Bounds on the charge gap of isoxazole in the Hubbard model

The molecule is C₃H₃NO, with the SMILES c1cnoc1. Its five heavy atoms, numbered in that order, have one π orbital each, and the five bonds are 1–2–3–4–5 and 1–5. The Hamiltonian is H = −t Σ hᵢⱼ + Σ εᵢnᵢ + U Σ nᵢ↑nᵢ↓, where hᵢⱼ = Σσ (c†ᵢσ cⱼσ + h.c.) hops along a bond. Here t = 1 and U = 3, so energies are in units of t. The site energy εᵢ is −0.5 on nitrogen 3, −3.5 on oxygen 4, and 0 elsewhere.

E(N) is the lowest energy of this finite lattice model with N π electrons and any spin. We bound Δ = E(7) + E(5) − 2E(6), the model's ionization energy less its electron affinity.

Bounds are rounded outwards (lower ones down, upper ones up). Differences and percentages come from the printed numbers.

The Hückel levels are −4.0744, −1.4699, −0.8115, 0.7870 and 1.5687, so six free electrons close a shell below a gap of 1.5985. Atom by atom, the frontier orbitals are (0.46, −0.21, −0.63, 0.02, 0.59) at −0.8115 and (0.21, 0.45, −0.56, 0.27, −0.61) at 0.7870.

energy | N = 5 | N = 6 | N = 7 | second difference
free electrons | −11.9001 | −12.7116 | −11.9246 | 1.5985
least interaction energy | 0 | 3 | 6 | 0
best determinant found (upper bounds) | −7.878 | −7.048 | −4.593 | 1.625
numerical eigenvector (upper bounds) | −8.263 | −7.617 | −4.900 | 2.071

The numerical eigenvectors have spins 1/2, 0 and 1/2. To prove Δ > 0, lower bounds on E(5) and E(7) must add up to more than 2×(−7.617) = −15.234. For each N we minimize ⟨H⟩ over moments for which ⟨A†B⟩ is a positive semidefinite matrix and ⟨A†(Σnᵢ − N)⟩ = 0, and verify the dual solution in interval arithmetic. For N = 5 and 7 every multiplet has a member with total Sᶻ = ½, so that is fixed too. Operators that lead to an impossible sector are set to annihilate the state. Rung 0 draws A and B from 1, cᵢσ, nᵢ, nᵢ↑nᵢ↓, cᵢ↑cᵢ↓ and the spins Sᵢ, and each later rung adds a family, all together with adjoints, spin-rotated images and i ↔ j.

rung | added | most moments | seconds | E(5) ≥ | E(6) ≥ | E(7) ≥ | Δ ≥ | Δ ≤
0 | – | 145 | 0.3 | −9.933 | −9.694 | −5.925 | −0.624 | 6.225
1 | nᵢ↓cᵢ↑ on the 5 atoms | 205 | 0.3 | −8.602 | −7.807 | −5.105 | 1.527 | 2.451
2 | Sᶻᵢcⱼ↑ + S⁻ᵢcⱼ↓ on the 5 bonds | 410 | 1 | −8.371 | −7.685 | −4.953 | 1.910 | 2.207
3 | Sᶻᵢcₖ↑ + S⁻ᵢcₖ↓ on the 5 pairs i, k two bonds apart | 715 | 3.5 | −8.317 | −7.638 | −4.928 | 1.989 | 2.113
4 | nᵢcⱼ↑ on the 5 bonds | 1040 | 9.1 | −8.295 | −7.630 | −4.907 | 2.032 | 2.097
5 | c†ᵢσ cⱼσ′ and cᵢσ cⱼσ′ on the 5 bonds | 1200 | 12 | −8.291 | −7.630 | −4.906 | 2.037 | 2.097
6 | c†ⱼ↓cᵢ↑cᵢ↓ on the 5 bonds | 1585 | 20 | −8.275 | −7.624 | −4.902 | 2.057 | 2.085

Rung 1 is the first to prove Δ > 0. By the last, six electrons are favoured over both 5 and 7 for every chemical potential between −7.617 + 8.275 = 0.658 and −4.902 + 7.617 = 2.715. From rung 2 on, the interaction provably widens the free gap of 1.5985. Rung 2 shows that the determinants' 1.625 is too low. The last brackets on the three energies are 0.012, 0.007 and 0.002 wide, which makes that on Δ 0.028 wide, or 1.4% of the trial states' |Δ|.

Rung 6 gives these bounds when it is told less about the sector.

rung 6 with | E(5) ≥ | E(6) ≥ | E(7) ≥ | Δ ≥ | Δ ≤
no condition on Sᶻ | −8.302 | −7.624 | −4.910 | 2.022 | 2.085
only ⟨Σnᵢ⟩ = N | −8.302 | −7.624 | −4.911 | 2.021 | 2.085

These are some of the last rung's uncertified moments, with the trial states' in brackets.

moment | N = 5 | N = 6 | N = 7
⟨n₁⟩ | 0.871 (0.871) | 1.053 (1.053) | 1.212 (1.212)
⟨n₂⟩ | 0.896 (0.898) | 1.024 (1.023) | 1.239 (1.238)
⟨n₃⟩ | 0.871 (0.869) | 1.110 (1.110) | 1.416 (1.416)
⟨n₄⟩ | 1.651 (1.658) | 1.796 (1.797) | 1.900 (1.900)
⟨n₅⟩ | 0.711 (0.705) | 1.017 (1.016) | 1.234 (1.234)
Σ⟨nᵢ↑nᵢ↓⟩ | 0.978 (0.991) | 1.470 (1.475) | 2.215 (2.216)